A three-state model of the spin population of C2 in [CH₂CHCHCH₂]⁻, bounded by hand

C₄H₆⁻ is the planar all-trans zigzag CH₂–CH–CH–CH₂, numbered 1 to 4 in that order. Its chain bonds lie in the yz plane at ±30° to +y, with the even atoms towards +z, and all its angles are 120°. Its bonds, and their symmetric copies, are C1–C2 = 1.42, C2–C3 = 1.42 and C–H = 1.09 Å. Take the Coulomb Hamiltonian Ĥ of 5 π electrons (26 more are frozen) in 4 orbitals: π₁² π₂² π₃¹ of Hartree–Fock (ROHF) in cc-pVDZ, and the virtual π combination closest to the STO-3G space. A is the spin population of C2, n↑ − n↓ on that atom for the largest S_z, averaged over its C₂h images. Atomic orbitals are the valence STO-3G functions, projected on the active orbitals and Löwdin-orthogonalized.

Keep only the ROHF determinant Φ and the normalized parts π₂ → π₄ of ĤΦ and π₁ → π₃ of AΦ. In that order, rounding defines a finite model. With rows separated by semicolons, the energy above Φ's, in 0.01 Eh, is
H = [0, 6, 0; 6, 52, −10; 0, −10, 28],
and A = 0.1671 + 0.01B, with
B = [0, 17, 24; 17, 11, 0; 24, 0, 17].
Enclose ⟨B⟩ in the lowest eigenvector ψ of H, whose eigenvalue is E₀. Bounds are rounded outwards.

The bounds on s² and 2sΔ, and the second proof's energy U, are rounded up before they are used. Widths and the percentage come from the printed numbers.

Without its first row and column, H has Gershgorin discs that start at 52 − 10 = 42 and 28 − 10 = 18. By interlacing, its second eigenvalue is at least β = 18. The discs of B give −41 ≤ B ≤ 41. A trial vector with mean energy U and variance σ² is within an angle of ψ whose sine s obeys s² ≤ σ²/(σ² + (β − U)²). If B has mean b and variance Δ² in it, splitting ψ along and across it gives b − 2sΔ − s²(b + 41) ≤ ⟨B⟩ ≤ b + 2sΔ + s²(41 − b).

Φ itself has U = b = 0, σ² = 6² = 36 and Δ² = 17² + 24² = 865. So s² ≤ 36/(36 + 18²) ≈ 0.100, 2sΔ ≤ 18.7, and ⟨B⟩ lies in [−23, 23].

First-order perturbation theory gives (1, −6/52, 0/28), and 20 times that rounds to v = (20, −2, 0). Then v·v = 404, Hv = (−12, 16, 20) and Bv = (−34, 318, 480), so U = −272/404 ≈ −0.67327, σ² = 800/404 − U² ≈ 1.5269, b = −1316/404 ≈ −3.257 and Δ² = 332680/404 − b² ≈ 812.9. So s² ≤ 1.5269/(1.5269 + 18.673²) ≈ 0.00436, 2sΔ ≤ 3.77, and ⟨B⟩ lies in [−7.2, 0.8].

Correcting each entry but the first by its residual over H_ii − U gives (20, −2 − 14.7/52.7, −20/28.7), and 5 times that rounds to v = (100, −11, −3). Then v·v = 10130, Hv = (−66, 58, 26) and Bv = (−259, 1579, 2349), so U = −7316/10130 ≈ −0.722211, σ² = 8396/10130 − U² ≈ 0.30724, b = −50316/10130 ≈ −4.967 and Δ² = 8078123/10130 − b² ≈ 772.8. So s² ≤ 0.30724/(0.30724 + 18.722²) ≈ 0.000876, 2sΔ ≤ 1.65, and ⟨B⟩ lies in [−6.7, −3.2].

Correcting each entry but the first by its residual over H_ii − U gives (100, −11 − 50.1/52.7, −3 − 23.8/28.7), and 5 times that rounds to v = (500, −60, −19). Then v·v = 253961, Hv = (−360, 70, 68) and Bv = (−1476, 7840, 11677), so U = −185492/253961 ≈ −0.7303956, σ² = 139124/253961 − U² ≈ 0.014339, b = −1430263/253961 ≈ −5.632 and Δ² = 199996505/253961 − b² ≈ 755.8. So s² ≤ 0.014339/(0.014339 + 18.73²) ≈ 4.09×10⁻⁵, 2sΔ ≤ 0.352, and ⟨B⟩ lies in [−5.99, −5.27].

A second proof needs no gap. If H + λB − L is positive, its mean in ψ gives λ⟨B⟩ ≥ L − E₀ ≥ L − U, with U = −0.73039 from the last v. Each L is just under the lowest eigenvalue of H + λB, found numerically, at the best of 12 round λ of each sign. For λ = 0.005 and L = −0.76111 that matrix is [0.76111, 6.085, 0.12; 6.085, 52.81611, −10; 0.12, −10, 28.84611]. Eliminating from the last row up, exactly but shown rounded, leaves [0.760611, 6.1266; 6.1266, 49.349438], and finally 0.760611 − 6.1266²/49.349438 ≈ 1×10⁻⁵. All pivots are positive, so ⟨B⟩ ≥ (−0.76111 + 0.73039)/0.005 = −6.144.

For λ = −0.005 and L = −0.70226 that matrix is [0.70226, 5.915, −0.12; 5.915, 52.64726, −10; −0.12, −10, 28.61726]. Eliminating from the last row up, exactly but shown rounded, leaves [0.701757, 5.873067; 5.873067, 49.152865], and finally 0.701757 − 5.873067²/49.152865 ≈ 9×10⁻⁶. All pivots are positive, so ⟨B⟩ ≤ (−0.70226 + 0.73039)/(−0.005) = −5.626.

The second proof's interval is 1.4 times narrower than the first proof's best. Together they put ⟨B⟩ in [−5.99, −5.626], and this model's ⟨A⟩ in [0.1072, 0.11084]. Diagonalization (uncertified) gives E₀ = −0.73096, a second eigenvalue of 24.5 against β = 18, and ⟨B⟩ = −5.886, of whose size the width is 6.2%. With all ²Au states of these orbitals, ⟨A⟩ would be 0.108; the bounds cover neither the truncation nor the rounding.